Casimir bounds for a Heisenberg magnet in a field on an infinite decorated chain of five sites per cell

Site i has spin sᵢ and spin vector Sᵢ (ħ = 1). H is the sum of h over all shifts of the site numbers by multiples of 5. Enclose the ground-state energy per cell, e₀, for
  (a) h = S₁·S₄ + 3S₂·S₃ + 3S₂·S₇ + 3S₃·S₅ + 3S₃·S₉ + S₄·S₅ − 4(S₁ᶻ + S₂ᶻ + S₃ᶻ + S₄ᶻ + S₅ᶻ), with all spins 1/2
  (b) h = S₁·S₄ + S₂·S₃ + S₂·S₇ + S₃·S₅ + S₃·S₉ + S₄·S₅ − 3(S₁ᶻ + S₂ᶻ + S₃ᶻ + S₄ᶻ + S₅ᶻ), with spin 1/2 on sites 1, 3, 4 and 5; 1 on site 2

Bounds are rounded outwards (lower ones down, upper ones up). Percentages come from the rounded numbers as printed.

(a) Giving each term its own lowest eigenvalue, e₀ ≥ −41/2. Larger blocks can do better, and the addition of angular momenta solves some of them. Translates of a term count as the same term.

If the spins of two groups of sites add up to p ≥ q, the scalar product of their spin vectors is at least −q(p + 1). Two groups of sites whose spins add up to p and q have, at total spin S, a scalar product of at least [S(S+1) − p(p+1) − q(q+1)]/2. When a block's field μ equals one of its allowed values of S, S(S+1)/2 − μS is least there. Allowing single bonds to take shares of the field, write h as the sum of the left sides in
  3(−S₁ᶻ) ≥ −3/2
  −S₅ᶻ ≥ −1/2
  S₁·S₄ − (S₁ + S₄)ᶻ ≥ (2 − 2·(3/4))/2 − 1 = −3/4
  S₇·S₂ ≥ −(1/2)·(3/2) = −3/4
  2[S₇·S₂ − (S₂ + S₇)ᶻ] ≥ 2[(2 − 2·(3/4))/2 − 1] = −3/2
  3S₂·S₃ ≥ −3·(1/2)·(3/2) = −9/4
  S₃·S₅ ≥ −3/4
  2[S₃·S₅ − (S₃ + S₅)ᶻ] ≥ −3/2
  S₃·S₉ ≥ −3/4
  2[S₃·S₉ − (S₃ + S₉)ᶻ] ≥ −3/2
  S₄·S₅ − (S₄ + S₅)ᶻ ≥ −3/4
The shared terms add up: −3 − 1 = −4 for S₁ᶻ; −1 − 2 − 1 = −4 for S₅ᶻ, S₄ᶻ; 1 + 2 = 3 for S₂·S₇, S₃·S₅, S₃·S₉; −2·2 = −4 for S₂ᶻ; −2 − 2 = −4 for S₃ᶻ. So e₀ ≥ −25/2 = −12.5.

Allowing stars (a site with some of its neighbours), write h as the sum of the left sides in
  (5/2)(−S₁ᶻ) ≥ −5/4
  (28/19)[S₇·S₂ − (S₂ + S₇)ᶻ] ≥ (28/19)[(2 − 2·(3/4))/2 − 1] = −21/19
  (20/19)[S₂·S₃ − (S₂ + S₃)ᶻ] ≥ (20/19)[(2 − 2·(3/4))/2 − 1] = −15/19
  (17/38)[S₃·S₅ − (S₃ + S₅)ᶻ] ≥ (17/38)[(2 − 2·(3/4))/2 − 1] = −51/152
  (17/38)[S₃·S₉ − (S₃ + S₉)ᶻ] ≥ −51/152
  (29/38)S₇·(S₂ + S₈ + S₁₂) ≥ −(29/38)·(1/2)·(5/2) = −145/152
  (26/19)[S₃·(S₅ + S₉) − (3/2)(S₃ + S₅ + S₉)ᶻ] ≥ (26/19)[(15/4 − 3/4 − 2)/2 − 9/4] = −91/38
  (45/38)S₃·(S₂ + S₅ + S₉) ≥ −(45/38)·(1/2)·(5/2) = −225/152
  S₄·(S₁ + S₅) − (3/2)(S₁ + S₄ + S₅)ᶻ ≥ (15/4 − 3/4 − 2)/2 − 9/4 = −7/4
Here −5/2 − 1·(3/2) = −4 for S₁ᶻ; 28/19 + (29/38)·2 = 3 for S₂·S₇; −(28/19)·2 − 20/19 = −4 for S₂ᶻ; 20/19 + 29/38 + 45/38 = 3 for S₂·S₃; −20/19 − 17/38 − 17/38 − (26/19)·(3/2) = −4 for S₃ᶻ; 17/38 + 26/19 + 45/38 = 3 for S₃·S₅, S₃·S₉; −17/38 − (26/19)·(3/2) − 1·(3/2) = −4 for S₅ᶻ, S₄ᶻ. So e₀ ≥ −395/38 ≥ −10.3948.

For an upper bound, take the state, repeated every five sites, with
  S₂ + S₅ + S₉ (spin 3/2) and S₃ coupled to spin 1 up, with scalar product −5/4 and ⟨S₂ᶻ⟩ = ⟨S₅ᶻ⟩ = ⟨S₉ᶻ⟩ = 5/12, ⟨S₃ᶻ⟩ = −1/4
  S₁ᶻ = 1/2
In a group of sites at its largest spin p, Sᵢ acts as sᵢ/p times the group's spin, and an inner bond gives sᵢsⱼ. The moments follow from a rule: if spins p and q are coupled to total spin S with Sᶻ = S, the first has the mean z component [S(S+1) + p(p+1) − q(q+1)]/(2S + 2). A bond between separate factors of the state gives ⟨Sᵢᶻ⟩⟨Sⱼᶻ⟩. This gives ⟨h⟩ = (1/2)·(5/12) + 3·(−5/12) + 3·(5/12)·(5/12) + 3·(−5/12) + 3·(−5/12) + (5/12)·(5/12) − 4·(3/2) = −637/72 ≤ −8.8472.

Hence −10.3948 ≤ e₀ ≤ −8.8472, a gap of 17% of the trial energy's depth below the spectrum's mean (at 0).

(b) Term by term, e₀ ≥ −15.

Allowing single bonds to take shares of the field, write h as the sum of the left sides in
  2(−S₁ᶻ) ≥ −1
  −S₅ᶻ ≥ −1/2
  S₁·S₄ − (S₁ + S₄)ᶻ ≥ −3/4
  S₇·S₂ − (S₂ + S₇)ᶻ ≥ (2 − 2·2)/2 − 1 = −2
  (1/3)S₂·S₃ ≥ −(1/3)·(1/2)·2 = −1/3
  (2/3)[S₂·S₃ − (3/2)(S₂ + S₃)ᶻ] ≥ (2/3)[(15/4 − 2 − 3/4)/2 − 9/4] = −7/6
  S₃·S₅ − (S₃ + S₅)ᶻ ≥ −3/4
  S₃·S₉ − (S₃ + S₉)ᶻ ≥ −3/4
  S₄·S₅ − (S₄ + S₅)ᶻ ≥ −3/4
Here −2 − 1 = −3 for S₁ᶻ; −1 − 1 − 1 = −3 for S₅ᶻ, S₄ᶻ; −1·2 − (2/3)·(3/2) = −3 for S₂ᶻ; 1/3 + 2/3 = 1 for S₂·S₃; −(2/3)·(3/2) − 1 − 1 = −3 for S₃ᶻ. So e₀ ≥ −8.

Allowing stars, write h as the sum of the left sides in
  (3/2)(−S₁ᶻ) ≥ −3/4
  S₇·(S₂ + S₈) − (3/2)(S₂ + S₇ + S₈)ᶻ ≥ (15/4 − 2 − 15/4)/2 − 9/4 = −13/4
  S₃·(S₅ + S₉) − (3/2)(S₃ + S₅ + S₉)ᶻ ≥ −7/4
  S₄·(S₁ + S₅) − (3/2)(S₁ + S₄ + S₅)ᶻ ≥ −7/4
Here −3/2 − 1·(3/2) = −3 for S₁ᶻ; −1·3 = −3 for S₂ᶻ; −1·(3/2) − 1·(3/2) = −3 for S₃ᶻ, S₅ᶻ, S₄ᶻ. So e₀ ≥ −15/2 = −7.5.

For an upper bound, take the state, repeated every ten sites, with
  S₁₂ and S₇ + S₁₃ (spin 3/2) coupled to spin 3/2 up, with scalar product −1 and ⟨S₇ᶻ⟩ = 11/15, ⟨S₁₂ᶻ⟩ = 2/5, ⟨S₁₃ᶻ⟩ = 11/30
  S₁ᶻ = S₁₀ᶻ = S₄ᶻ = S₅ᶻ = S₆ᶻ = S₈ᶻ = S₉ᶻ = 1/2
Two cells give e₀ ≤ [1/4 − 1/3 + (2/5)·(11/15) + (11/30)·(1/2) + (11/30)·(1/2) + (1/2)·(1/2) + (1/2)·(1/2) + (11/15)·(1/2) − 2/3 + (1/2)·(1/2) + (1/2)·(1/2) + (1/2)·(1/2) − 3·5]/2 = −2021/300 ≤ −6.7366.

Hence −7.5 ≤ e₀ ≤ −6.7366, a gap of 11% of the trial energy's depth below the spectrum's mean (at 0).